A moment bootstrap for the Kondo–Hubbard model on a two-dimensional net with 12-rings and three sites per cell at n = 8/9

Spin-½ electrons move on an infinite two-dimensional lattice with sites A, B and C in each cell. Each site i also has a localized spin ½, labelled i′. Each cell's bonds, with the far end's cell offset in brackets, are of two types:
  α: A–B, A–C
  β: B–B(0,1), C–C(1,1)
Coordination numbers are 2 for A, and 3 for B and C.

  H = −Σ_bonds t T_ij + Σ_sites [U d_i + J_K S_i·S_i′],

with T_ij = Σ_σ (c†_iσ c_jσ + h.c.), n_i = n_i↑ + n_i↓, d_i = n_i↑ n_i↓ and S_i the spin at i. Here t = 1, U = 4 and J_K = −4. There are n = 8/9 electrons per site, or 8/3 per cell, and e is the ground-state energy per site. Which families of operators raise the lower bound on e most?

Bounds on e are rounded outwards (lower ones down, upper ones up). Gaps and percentages come from the rounded bounds.

For any operators O_a, the matrix ⟨O_a† O_b⟩ is positive semidefinite. The expectation values (moments) of a ground state averaged over the symmetries of H obey this. So the least energy of all symmetric moments that do, and that have the given density, is a lower bound, which a sum of squares certifies. Sites are named by position, so B10 is site B of cell (1,0). The equations of motion
  [c↑(A00), H] = 4 n↓(A00) c↑(A00) − [c↑(B00) + c↑(C00)] − 2(S(A00′)·σ c(A00))↑,
  [c↑(B01), H] = −[c↑(B00) + c↑(A01) + c↑(B02)] + 4 n↓(B01) c↑(B01) − 2(S(B01′)·σ c(B01))↑
suggest which O to try, with σ the Pauli matrices.

Positive density matrices on single bonds, kept throughout, give e ≥ −2.2379. At that optimum the amplitudes g = ⟨c†_i↑ c_j↑⟩ around the unprimed orbital of site B have Σg² = 0.353² + 2 × 0.390² ≈ 0.429, above Pauli's limit ⟨n↑⟩(1 − ⟨n↑⟩) = 0.466 × 0.534 ≈ 0.249. Operators are taken from windows: those of radius 0 to 3, counted in bonds, around the sites B00 B01 hold 2, 6, 12 and 22 sites. Taking as O every c_i and c†_i in the largest window gives −2.0670. That optimum has Σg² = 0.266² + 2 × 0.270² ≈ 0.217. The orbital is empty, spin up, spin down or doubly occupied with probabilities 0.144, 0.4065, 0.4065 and 0.043, for which Cauchy–Schwarz allows 0.4065(√0.144 + √0.043)² ≈ 0.140, so no state has these moments. Adding b_iσ = (2n_i,−σ − 1)c_iσ and S_i′ c_i gives −1.6339. With windows of radius 0, 1, 2 and 3 this bound is −2.2379, −1.7181, −1.6436 and −1.6339.

Upper bounds come from trial states. Uncorrelated sites, filled at random so as to minimize just the on-site terms, have energy −8/9. A Fermi sea among frozen local spins in a doubled cell (hardly any net spin, densities that differ by up to 0.29 on equivalent sites) gives e ≤ −1.3882. Separate strips holding 5/6 of the bonds, in matrix-product states of bond dimension 120, give e ≤ −1.3974. A gap is the distance from a lower bound to −1.3974, relative to the energy −8/9 + 1.3974 ≈ 0.5085 gained over the uncorrelated sites.

Each round now tries every remaining family and keeps the best. One-site operators fill the window of radius 2, and the others that of radius 1, which has 5 bonds. Here a pair i, j is a bond; a triple i, j, k is any three connected sites; l is two bonds from i; ñ_i = n_i − 1. Adjoints and all spin components are included, and an index may be primed. A ground state also has ⟨[H, O]⟩ = 0, which is tried for number-conserving O of low degree whose equation needs no new moments. Trials above a size limit were skipped. Each entry is the rise of the rounded lower bound, in percent of the distance 0.2365 from −1.6339 to the upper bound, and 0 stands for anything under 0.05.
family | new moments at first | round 1 | round 2 | round 3 | round 4
{n_i, n_i², S_i S_i′, S_i, c†_i c_j} | 342 | 0 | 0 | 0 | not tried
{c_i c_i, c_i c_j} | 43 | 0 | 0 | 0 | 0
ñ_i c_j | 168 | 0.7 | 1.5 | kept | kept
S_i c_j | 507 | 16.4 | kept | kept | kept
c†_i c_j c_j | 167 | 0.5 | 0.8 | 1.1 | kept
S_i S_j | 141 | 0 | 0 | 0 | 0
c_i c_j c_k | 67 | 0 | 0 | 0 | 0
c_i c_l | 20 | 0 | 0 | 0 | 0
S_i c_l | 714 | 9.4 | not tried | not tried | not tried
⟨[H, O]⟩ = 0 | 0 | 0.1 | 0.5 | 0.4 | 0.9
Once S_i c_j is in, the gain from ñ_i c_j grows from 0.7% to 1.5%. Once c†_i c_j c_j is in, the gain from ⟨[H, O]⟩ = 0 grows from 0.4% to 0.9%.

In the ladder each row adds to those above it. The last columns are some uncertified means at one optimum. Sums and limits use their unrounded values.
added | moments | largest matrix | seconds for this solve alone | lower bound | gap | S_i·S_i′ on A | S_i·S_i′ on B and C | d_i on B and C | T_ij on α | T_ij on β | Σg² | its Cauchy–Schwarz limit
bonds only | 88 | 10 | <0.1 | −2.2379 | 165% | 0.159 | 0.162 | 0.117 | 1.414 | 1.560 | 0.429 | 0.208
c_i | 128 | 22 | <0.1 | −2.0670 | 132% | 0.197 | 0.201 | 0.043 | 1.063 | 1.081 | 0.217 | 0.140
{b_i, S_i′ c_i} | 431 | 66 | 0.4 | −1.6339 | 47% | 0.210 | 0.190 | 0.043 | 0.781 | 0.728 | 0.104 | 0.151
S_i c_j | 938 | 86 | 2 | −1.5951 | 39% | 0.207 | 0.185 | 0.048 | 0.788 | 0.711 | 0.102 | 0.156
ñ_i c_j | 1147 | 96 | 2 | −1.5916 | 38% | 0.207 | 0.185 | 0.049 | 0.786 | 0.714 | 0.102 | 0.157
c†_i c_j c_j | 1368 | 106 | 4 | −1.5890 | 38% | 0.207 | 0.186 | 0.050 | 0.784 | 0.714 | 0.102 | 0.158
⟨[H, O]⟩ = 0 | 1368 | 106 | 4 | −1.5869 | 37% | 0.208 | 0.187 | 0.051 | 0.772 | 0.719 | 0.102 | 0.160
A spin with three neighbours has Σ_j S_i·S_j ≥ −1.25. In the row '{b_i, S_i′ c_i}', the unprimed orbital of site B holds a spin with probability 0.787, which allows −0.984, yet the sum is −1.033. The later rows respect this to 0.01 on that orbital.

From the bound −1.5869 after round 4, leaving out {b_i, S_i′ c_i} costs 0.2190; c_i costs 0.1982; S_i c_j costs 0.0423; ñ_i c_j costs 0.0053; c†_i c_j c_j costs 0.0037; ⟨[H, O]⟩ = 0 costs 0.0021.

The gap 0.1895 of the best bound splits among the terms of H by the difference of their uncertified means:
term | coefficient per site | mean in the bound | in the best trial state | part of the gap
S_i·S_i′ on A | −4/3 | 0.20796 | 0.19938 | 0.0114
d_i on A | 4/3 | 0.03452 | 0.04141 | 0.0092
S_i·S_i′ on B and C | −8/3 | 0.18654 | 0.19370 | −0.0191
d_i on B and C | 8/3 | 0.05110 | 0.04184 | −0.0247
T_ij on α bonds | −2/3 | 0.77212 | 0.74163 | 0.0203
T_ij on β bonds | −2/3 | 0.71943 | 0.43114 | 0.1922
These approximate parts add up to 0.1893.

Result: −1.5869 ≤ e ≤ −1.3974, a gap of 37%. The best mean-field energy found, −1.3882, is too high by 0.0092 to 0.1987.